A particle in a wavy disc with the harmonics 3 and 6

A hard wall follows (0.8ρ cos t, ρ sin t), with ρ = 1 + 0.1 cos 3t + 0.02 cos 6t. Bound the lowest eigenvalue λ of the continuum −∇² inside.

Bounds, including those on the sums u and v, are rounded outwards (lower ones down, upper ones up). Percentages come from the printed bounds.

The area is 0.80416π, so Faber–Krahn gives λ ≥ 7.191. In polar coordinates, these two sums solve −∇²ψ = k²ψ exactly, for k = 2.73 and 2.78:

u = J₀(2.73r) + 0.07 J₁(2.73r) cos θ − 0.3 J₂(2.73r) cos 2θ + 0.55 J₃(2.73r) cos 3θ + 0.16 J₄(2.73r) cos 4θ + 0.1 J₅(2.73r) cos 5θ + 1.9 J₆(2.73r) cos 6θ
v = J₀(2.78r) + 0.07 J₁(2.78r) cos θ − 0.3 J₂(2.78r) cos 2θ + 0.53 J₃(2.78r) cos 3θ + 0.14 J₄(2.78r) cos 4θ + 0.13 J₅(2.78r) cos 5θ + 1.5 J₆(2.78r) cos 6θ

Along the part of the wall that symmetry doesn't repeat, with each term rounded to four decimals and left out if that gives zero:

t | r, θ | u on the wall | v on the wall
0° | 0.896, 0.0° | −0.0212 + 0.0357 − 0.1315 + 0.1136 + 0.0110 + 0.0018 + 0.0071 = 0.0165 | −0.0438 + 0.0350 − 0.1334 + 0.1139 + 0.0102 + 0.0025 + 0.0062 = −0.0094
15° | 0.873, 18.5° | 0.0119 + 0.0348 − 0.1025 + 0.0606 + 0.0028 − 0.0001 − 0.0022 = 0.0053 | −0.0108 + 0.0342 − 0.1042 + 0.0608 + 0.0026 − 0.0001 − 0.0019 = −0.0194
30° | 0.837, 35.8° | 0.0632 + 0.0308 − 0.0389 − 0.0293 − 0.0070 − 0.0013 − 0.0040 = 0.0135 | 0.0406 + 0.0304 − 0.0396 − 0.0294 − 0.0065 − 0.0018 − 0.0035 = −0.0098
45° | 0.842, 51.3° | 0.0570 + 0.0236 + 0.0272 − 0.0887 − 0.0080 − 0.0003 + 0.0031 = 0.0139 | 0.0344 + 0.0233 + 0.0277 − 0.0891 − 0.0075 − 0.0004 + 0.0027 = −0.0089
60° | 0.878, 65.2° | 0.0046 + 0.0153 + 0.0837 − 0.1045 − 0.0016 + 0.0013 + 0.0054 = 0.0042 | −0.0180 + 0.0150 + 0.0850 − 0.1049 − 0.0015 + 0.0019 + 0.0047 = −0.0178
75° | 0.918, 77.9° | −0.0515 + 0.0073 + 0.1223 − 0.0709 + 0.0079 + 0.0017 − 0.0024 = 0.0144 | −0.0739 + 0.0071 + 0.1240 − 0.0710 + 0.0073 + 0.0024 − 0.0021 = −0.0062
90° | 0.980, 90.0° | −0.1315 + 0.1402 + 0.0148 − 0.0117 = 0.0118 | −0.1531 + 0.1415 + 0.0137 − 0.0102 = −0.0081
105° | 1.058, 102.1° | −0.2196 − 0.0056 + 0.1321 + 0.0940 + 0.0125 − 0.0032 − 0.0053 = 0.0049 | −0.2392 − 0.0053 + 0.1326 + 0.0936 + 0.0115 − 0.0045 − 0.0046 = −0.0159
120° | 1.068, 114.8° | −0.2306 − 0.0108 + 0.0941 + 0.1558 − 0.0031 − 0.0032 + 0.0159 = 0.0181 | −0.2498 − 0.0103 + 0.0944 + 0.1550 − 0.0029 − 0.0044 + 0.0139 = −0.0041
135° | 0.970, 128.7° | −0.1186 − 0.0200 + 0.0306 + 0.1207 − 0.0129 + 0.0006 + 0.0068 = 0.0072 | −0.1404 − 0.0194 + 0.0309 + 0.1206 − 0.0120 + 0.0008 + 0.0059 = −0.0136
150° | 0.837, 144.2° | 0.0632 − 0.0308 − 0.0389 + 0.0293 − 0.0070 + 0.0013 − 0.0040 = 0.0131 | 0.0406 − 0.0304 − 0.0396 + 0.0294 − 0.0065 + 0.0018 − 0.0035 = −0.0082
165° | 0.757, 161.5° | 0.1852 − 0.0379 − 0.0880 − 0.0435 + 0.0017 − 0.0010 = 0.0165 | 0.1636 − 0.0377 − 0.0900 − 0.0438 + 0.0016 + 0.0001 − 0.0009 = −0.0071
180° | 0.736, 180.0° | 0.2185 − 0.0403 − 0.1065 − 0.0717 + 0.0055 − 0.0007 + 0.0023 = 0.0071 | 0.1974 − 0.0401 − 0.1089 − 0.0723 + 0.0052 − 0.0010 + 0.0021 = −0.0176

A fine grid with a bound on the second derivative proves u ≥ 0.0038 and v ≤ −0.0034 on the whole wall. As v(0) = 1, a nodal domain of v lies inside, so λ ≤ 2.78² = 7.7284. If u were negative somewhere inside, that nodal domain would have the level 2.73², and so by Faber–Krahn an area of at least 0.7759π. For r ≤ 0.2, |Jₘ(x)| ≤ (x/2)ᵐ/m! gives u ≥ J₀(0.546) − 0.033 > 0. The remaining area 0.76416π is too small. So u is positive, and by Barta λ ≥ 2.73² = 7.4529. Linear programs for the coefficients, which must leave a margin for the gaps in the grid, give:

highest order | lower | upper | gap/upper | time
0 | 4.9 | 10.7 | 54% | 0.2 s
1 | 5.38 | 9.21 | 42% | 0.5 s
2 | 6.02 | 8.72 | 31% | 0.4 s
4 | 7.47 | 7.70 | 3.0% | 0.5 s
7 | 7.51 | 7.67 | 2.1% | 0.8 s
11 | 7.568 | 7.614 | 0.60% | 1.1 s
17 | 7.5887 | 7.5929 | 0.055% | 1.7 s

The best lower bound, 7.5887, beats Faber–Krahn by 5.5%.